The saturation field of the spin-1 Heisenberg J₁–J₂ chain with biquadratic exchange

Each site n ∈ ℤ has a spin Sₙ of length 1 (ħ = 1), and

H = H₀ − h Sᶻ_total, with H₀ = Σₙ [Sₙ·Sₙ₊₁ + 0.5 Sₙ·Sₙ₊₂ − (Sₙ·Sₙ₊₁)² − 0.5 (Sₙ·Sₙ₊₂)²].

Bracket h_sat, the least h at which the polarized state is a ground state.

Bounds and percentage ranges are rounded outwards (lower ends down, upper ends up), sometimes with a tiny safety margin. Excesses come from the printed numbers.

The polarized state has ⟨H₀⟩ = 1 + 0.5 × 1 − 1 − 0.5 × 1 = 0 per site. A magnon (one spin lowered by a step) of momentum k costs h + T(k), with T(k) = −3 + 2 cos k + cos 2k.

With u = cos k, h + T = h + 2u² + 2u − 4. This is h at k = 0 and h − 4 at k = π. Over all k, the largest root in h occurs at cos k = −1/2. Below it a magnon lowers the energy, so h_sat ≥ h₁ = 4.5, where h + T = 2(u + 0.5)².

N magnons that change H₀ by E prove h_sat ≥ −E/N. A site named twice is lowered twice. On Bloch sums of the magnon pairs S₁S₁, S₁S₂, S₁S₃ and S₁S₄ with momentum 0, H₀ changes by [[−12, 4, 2, 0], [4, −5, 2, 1], [2, 2, −6, 2], [0, 1, 2, −6]], with lowest level at most −14.0064, so h_sat ≥ 7.0032, above h₁. Each row below limits the span from the first magnon to the last, in sites, which cramps the larger N.

N | greatest span | states | momentum | mean span | h_sat ≥ | above h₁?
2 | 48 | 49 | 0 | 0.2 | 7.0037 | yes
3 | 24 | 324 | 0.67π | 12.5 | 6.1459 | yes
4 | 12 | 430 | 0 | 7.2 | 6.8945 | yes
5 | 8 | 378 | 0.98π | 6.6 | 5.9582 | yes
6 | 6 | 216 | 0 | 5.4 | 5.6688 | yes

The two magnons favour S₁S₁ (82%), S₁S₂ (14%) and S₁S₃ (2.4%), with the rest spread over other configurations.

From above, H is the sum of the translates of

K = (1/2) (S₁·S₂ + S₂·S₃ + S₁·S₃) − (1/2) [(S₁·S₂)² + (S₂·S₃)² + (S₁·S₃)²] − h[(1/3) (Sᶻ₁ + Sᶻ₂ + Sᶻ₃)],

whose polarized state lies below all its states with 1, 2, 3 and 4 magnons beyond h ≈ 4.500, 7.50000, 5.000 and 3.750 respectively (no larger number needs more than the highest of these), so h_sat ≤ 7.50001. Longer runs of sites, and added terms that cancel between translates, give these upper bounds:

cluster | equal shares | best terms added | excess over 7.0037 | time
S₁S₂S₃ | 7.50001 | 7.50001 | 7.1% | 0.04 s
S₁…S₄ | 7.908 | 7.077 | 1.0% | 0.07 s
S₁…S₅ | 8.191 | 7.077 | 1.0% | 0.2 s

So 7.0037 ≤ h_sat ≤ 7.077, which exceeds h₁ by 55.6 to 57.3%. The lower bound comes from the row with N = 2 and greatest span 48, and the upper from the row S₁…S₄, by separate certificates that are not printed.

With coupling g on (Sₙ·Sₙ₊₂)², and 2, 3 and 4 magnons kept within spans of only 32, 16 and 10 sites, which can understate or hide their binding:

g | h₁ | reached at | from 2 to 4 magnons | best upper bound on S₁…S₅
−0.25 | 4.5 | cos k = −1/2 | 6.5402 (N = 2) | 6.5776
−0.75 | 4.5 | cos k = −1/2 | 7.5069 (N = 2) | 7.6070
−1 | 4.5 | cos k = −1/2 | 8.0388 (N = 2) | 8.1598
−1.5 | 4.5 | cos k = −1/2 | 9.1586 (N = 2) | 9.3075
−2 | 4.5 | cos k = −1/2 | 10.3236 (N = 2) | 10.4889